Ground-state phase diagram of the lattice gas on the centred rectangular lattice

The infinite centred rectangular lattice consists of the integer points (x, y) with x + y even, with metric R² = x² + 2y². Each site has an occupation n = 0 or 1, and H = Σ V nᵢnⱼ + Σ W nᵢnⱼnₖ − Σ μ nᵢ, counting each pair once, with couplings labelled by symmetry class. W acts on every image of the triangle (0,0), (2,0), (1,1) (2 per site).

class | R² | example | pairs per site
1 | 3 | (0,0) to (1,1) | 2
3 | 8 | (0,0) to (0,2) | 1

Bound the ground-state energy per site, E₀, for all real V₁, V₃, W and μ.

With spatial averages θ = ⟨n⟩, P = ⟨nᵢnⱼ⟩ and T = ⟨nᵢnⱼnₖ⟩, the energy per site is E = −μθ + 2V₁P₁ + V₃P₃ + 2WT. An inequality that holds in every state of a small cluster can be averaged over all the cluster's symmetry images. That makes it a linear constraint on these moments in any configuration, periodic or not. Below, a, b, c, … are the values on a cluster's sites, in order, and brackets give the classes of their pairs.

On the pair a (0,0), b (0,2) [in class 3], L₁ = ⟨b(1−a)⟩ = θ − P₃ ≥ 0.
On the sites of L₁, L₂ = ⟨(1−a)(1−b)⟩ = 1 − 2θ + P₃ ≥ 0.
On (0,0), (1,1) [in class 1], L₃ = ⟨(1−a)(1−b)⟩ = 1 − 2θ + P₁ ≥ 0.
On the triangle a (0,0), b (2,0), c (1,1) [ac, bc in class 1; abc in T], ⟨ac(1−b) + bc(1−a)⟩ = 2P₁ − 2T, so L₄ = P₁ − T ≥ 0.
On the sites of L₄, L₅ = ⟨c(1−a)(1−b)⟩ = θ − 2P₁ + T ≥ 0.
On (0,0), (1,1), (0,2) [ab, bc in class 1; ac in 3], the integer N = a−b+c has ⟨N⟩ = θ and ⟨N²⟩ = 3θ − 4P₁ + 2P₃, so N(N−1) ≥ 0 gives L₆ = θ − 2P₁ + P₃ ≥ 0.
On the sites of L₆, (a+b+c−1)(a+b+c−2) ≥ 0 gives L₇ = 1 − 3θ + 2P₁ + P₃ ≥ 0.
On the rhombus a (1,−1), b (0,0), c (2,0), d (1,1), add these lines, whose means follow the arrows:
  −2(b + c) − 3(a + d) → −10θ
  ab + ac + bd + cd → 4P₁
  2ad → 2P₃
  abc + bcd → 2T
Over 2⁴ states the least sum is −4, so L₈ = 2 − 5θ + 2P₁ + P₃ + T ≥ 0.

These, with the obvious P₃ ≥ 0 and T ≥ 0, enclose a polytope with 9 vertices. As E is linear, its least value at a vertex bounds E₀ from below.

vertex | k with Lₖ = 0 | θ | P₁ | P₃ | T | E
I | 1, 2, 3, 4, 5, 6 | 1 | 1 | 1 | 1 | 2V₁ + V₃ + 2W − μ
II | 1, 4, 5, 6 | 0 | 0 | 0 | 0 | 0
III | 2, 5, 6, 7, 8 | 1/2 | 1/4 | 0 | 0 | (V₁ − μ)/2
IV | 1, 3, 4, 7, 8 | 1/2 | 0 | 1/2 | 0 | (V₃ − μ)/2
V | 1, 3, 5, 8 | 2/3 | 1/3 | 2/3 | 0 | (2V₁ + 2V₃ − 2μ)/3
VI | 2, 3, 4, 7, 8 | 2/3 | 1/3 | 1/3 | 1/3 | (2V₁ + V₃ + 2W − 2μ)/3
VII | 4, 7 | 1/3 | 0 | 0 | 0 | −μ/3
VIII | 2, 3, 5, 8 | 3/4 | 1/2 | 1/2 | 1/4 | (4V₁ + 2V₃ + 2W − 3μ)/4
IX | 2, 4, 6, 7 | 1/2 | 1/4 | 0 | 1/4 | (V₁ + W − μ)/2

Periodic structures realize these:
I: the full lattice.
II: the empty lattice.
III: particles only where x − y ≡ 0 mod 4 (2-site cell).
IV: particles only where x ≡ 0 mod 2 (2-site cell).
V: vacancies only where x ≡ 0 mod 3 (3-site cell).
VI: vacancies only where y ≡ 0 mod 3 (3-site cell).
VII: particles only where y ≡ 0 mod 3 (3-site cell).
VIII: vacancies only at (0,0), with periods (2,2), (2,−2) (4-site cell).
IX: particles only where y ≡ 0, 1 mod 4 (4-site cell).

As all 9 are realized, the bound is always exact. A realized vertex is a ground state wherever no adjacent vertex (in brackets) is lower, for example:
VII: μ ≥ 0 (II), 3V₁ ≥ μ (III), 3V₃ ≥ μ (IV), 3V₁ + 3W ≥ μ (IX).
VIII: 4V₁ + 2V₃ + 6W ≥ μ (I), μ ≥ 2V₁ + 2V₃ + 2W (III), 2V₃ + μ ≥ 4V₁ + 6W (V), 2W + μ ≥ 4V₁ + 2V₃ (VI).
IX: 3V₁ + 2V₃ + 3W ≥ μ (I), μ ≥ V₁ + W (II), W ≤ 0 (III), V₁ + 2V₃ + W ≥ μ (VI), μ ≥ 3V₁ + 3W (VII).

The last table starts from the box in which each moment has its own range, and admits the Lₖ by cluster size. It counts the region's vertices and those that a structure realizes. The searches whose results were kept took 0.03 s, with candidate clusters and inequalities already listed.

inequalities | vertices | realized | relative volume
none | 16 | 2 | 128
up to 2 sites | 12 | 3 | 26.7
up to 3 sites | 9 | 8 | 1.04
up to 4 sites | 9 | 9 | 1.00